Free energy of the Potts lattice gas on the NiAs net

The infinite NiAs net has sites A, B, C and D in each cell (x,y,z). The bonds are A–B, A–B(1,0,0), A–B(0,1,0), A–D(0,0,−1), A–D(1,0,−1), A–D(0,1,−1), B–C, B–C(1,0,0), B–C(0,1,0), C–D, C–D(−1,0,0), C–D(0,−1,0) and their translates, where a bare letter means cell 0. Each site is empty (0, with n = 0) or holds a particle a, b or c (n = 1). sᵢⱼ is 1 for two particles of the same species and otherwise 0. The Boltzmann weight has a factor (1/3)^sᵢⱼ for each bond and 2^nᵢ for each site. Z sums these weights on a box of N sites with free boundaries. Bound p = lim (ln Z)/N, which is −βf per site.

Bounds are rounded outwards (lower ones down, upper ones up), and the gaps between them come from the printed numbers.

Give the states 0, a, b, c independent probabilities (11/35, 2/35, 4/7, 2/35) on A and C; (4/15, 9/25, 1/75, 9/25) on B and D. By Gibbs–Bogoliubov, p is at least any state's entropy plus its mean log weight, here 1.07814 + 0.14629 ln(1/3) + 0.70952 ln 2, so p ≥ 1.4092.

Order the sites by z, then y, then x, then letter, and write the weight as a product of one factor W per site, which depends on that site and on a few earlier ones, its shield. Summing over the last site turns its W into a number R(shield), and so on backwards, so each site multiplies Z by between min R and max R. Moving a positive factor from some sites in one W to their translates in another leaves p unchanged, and can make R more even. Each site is numbered 0, and its shield 1, 2, … is the first k of its list, but always includes those before the semicolon, with which it interacts.
A: D(0,1,−1), D(1,0,−1), D(0,0,−1); A(−1,0,0), A(1,−1,0), A(0,−1,0), D(1,−1,0)
B: A, A(−1,0,0), A(0,−1,0); D(−1,0,0), D(1,−1,0), D(0,−1,0), B(−1,0,0)
C: B, D(−1,0,0), B(−1,0,0), D(0,−1,0), B(0,−1,0); D(1,−1,0), B(1,−1,0)
D: C; D(1,−1,0), B, D(−1,0,0), D(0,−1,0), B(1,−1,0), A
Shield states are listed up to permuting the species.

With nothing moved, only the sites that interact with site 0 matter.
A: W = (1/3)^(s₀₁ + s₀₂ + s₀₃) · 2^n₀, so R(000) = 1 + 3×2 = 7, R(00a) = R(0a0) = R(a00) = 17/3, R(0aa) = R(a0a) = R(aa0) = 47/9, R(0ab) = R(a0b) = R(ab0) = 13/3, R(aaa) = 137/27, R(aab) = R(aba) = R(abb) = 35/9, R(abc) = 1 + 3×2/3 = 3.
B: W = (1/3)^(s₀₁ + s₀₂ + s₀₃) · 2^n₀, so R(000) = 1 + 3×2 = 7, R(00a) = R(0a0) = R(a00) = 17/3, R(0aa) = R(a0a) = R(aa0) = 47/9, R(0ab) = R(a0b) = R(ab0) = 13/3, R(aaa) = 137/27, R(aab) = R(aba) = R(abb) = 35/9, R(abc) = 1 + 3×2/3 = 3.
C: W = (1/3)^(s₀₁ + s₀₂ + s₀₃ + s₀₄ + s₀₅) · 2^n₀. The 187 sums run from R(aabbc) = 1 + 2×2/9 + 2/3 = 19/9 to R(00000) = 1 + 3×2 = 7.
D: W = (1/3)^s₀₁ · 2^n₀, so R(0) = 1 + 3×2 = 7, R(a) = 1 + 2/3 + 2×2 = 17/3.
Hence 3 × 3 × 19/9 × 17/3 ≤ e^(4p) ≤ 7 × 7 × 7 × 7, and 1.169 ≤ p ≤ 1.946.

At k = 1, move factors from 1 of A to 0 of D; 2 of A to 0 of D; 1 of B to 0 of A; 2 of B to 0 of A; 1 of C to 0 of B; 1 of D to 0 of C and 1,2 of A to 2,4 of C.
A: W = (1/3)^(s₀₁ + s₀₂ + s₀₃) · 2^n₀ · (5/4)^(n₁ + n₂) · (3/4)^(2n₀) · (5/6)^s₁₂, so R(000) = 4.375, R(00a) = 3.625, R(0a0) = R(a00) = 1.250 + 0.469 + 2×1.406 = 4.531, R(0aa) = R(a0a) = 4.219, R(0ab) = R(a0b) = 3.594, R(aa0) = 4.395, R(aaa) = 4.286, R(aab) = 3.418, R(ab0) = 4.492, R(aba) = R(abb) = 4.102, R(abc) = 1.5625 + 3×0.5859 ≈ 3.320.
B: W = (1/3)^(s₀₁ + s₀₂ + s₀₃) · 2^n₀ · (4/3)^(n₁ + n₂) · (4/5)^n₀, so R(000) = 29/5, R(00a) = 71/15, R(0a0) = R(a00) = 284/45, R(0aa) = R(a0a) = 788/135, R(0ab) = R(a0b) = 44/9, R(aa0) = 16/9 + 128/405 + 2×128/45 = 3152/405, R(aaa) = 1840/243, R(aab) = R(aba) = R(abb) = 2384/405, R(ab0) = 176/27, R(abc) = 16/9 + 3×128/135 = 208/45.
C: W = (1/3)^(s₀₁ + s₀₂ + s₀₃ + s₀₄ + s₀₅) · 2^n₀ · (5/4)^(−n₀ + n₁) · (6/5)^s₂₄. The 187 sums run from R(0aabc) = 1 + 8/45 + 2×8/15 = 101/45 to R(aa0a0) = 3/2 + 4/45 + 2×12/5 = 115/18.
D: W = (1/3)^s₀₁ · 2^n₀ · (4/5)^(2n₀ − n₁), so R(0) = 1 + 3×32/25 = 121/25, R(a) = 5/4 + 8/15 + 2×8/5 = 299/60.
Hence, rounding outwards, 3.320 × 208/45 × 101/45 × 121/25 ≤ e^(4p) ≤ 4.532 × 3152/405 × 115/18 × 299/60, and 1.279 ≤ p ≤ 1.756.

Next, arbitrary moved factors are optimized for each side separately, the lower one by a local search. The upper bound is then the Markov entropy decomposition, which replaces the entropy per site by that of a site given its shield. Gaps are relative to Δ = p − 1.2882, the gain over uniformly random states, which is 0.222 at the midpoint of the best bounds.
k | shield states | p ≥ | p ≤ | gap/Δ | time
1 | 219 | 1.429 | 1.710 | 127% | 0.6 s
2 | 222 | 1.434 | 1.659 | 101% | 0.6 s
3 | 232 | 1.435 | 1.643 | 94% | 0.6 s
4 | 340 | 1.443 | 1.616 | 78% | 0.9 s
5 | 748 | 1.445 | 1.589 | 65% | 3 s
6 | 2,860 | 1.455 | 1.572 | 53% | 12 s
7 | 11,180 | 1.465 | 1.556 | 41% | 21 s

The Bethe approximation, 1.5011, is not excluded by the bounds. At k = 4, the upper bound is 1.946 with nothing moved, 1.710 with one-site factors and 1.616 with pairs, as with all factors.

The local distribution that attains the k = 7 upper bound has, uncertified, ⟨sᵢⱼ⟩ = 0.041 and ⟨nᵢ⟩ = 0.722, against 0.049 and 0.710 in the product state. With the weight 2^(nᵢ) changed to w^(nᵢ), w = 1 gives p ≤ 1.100 and w = 4 gives p ≤ 2.095. As p is convex in ln w, with slope ⟨nᵢ⟩, chords to p ≥ 1.465 prove 0.52 ≤ ⟨nᵢ⟩ ≤ 0.91, averaged over sites.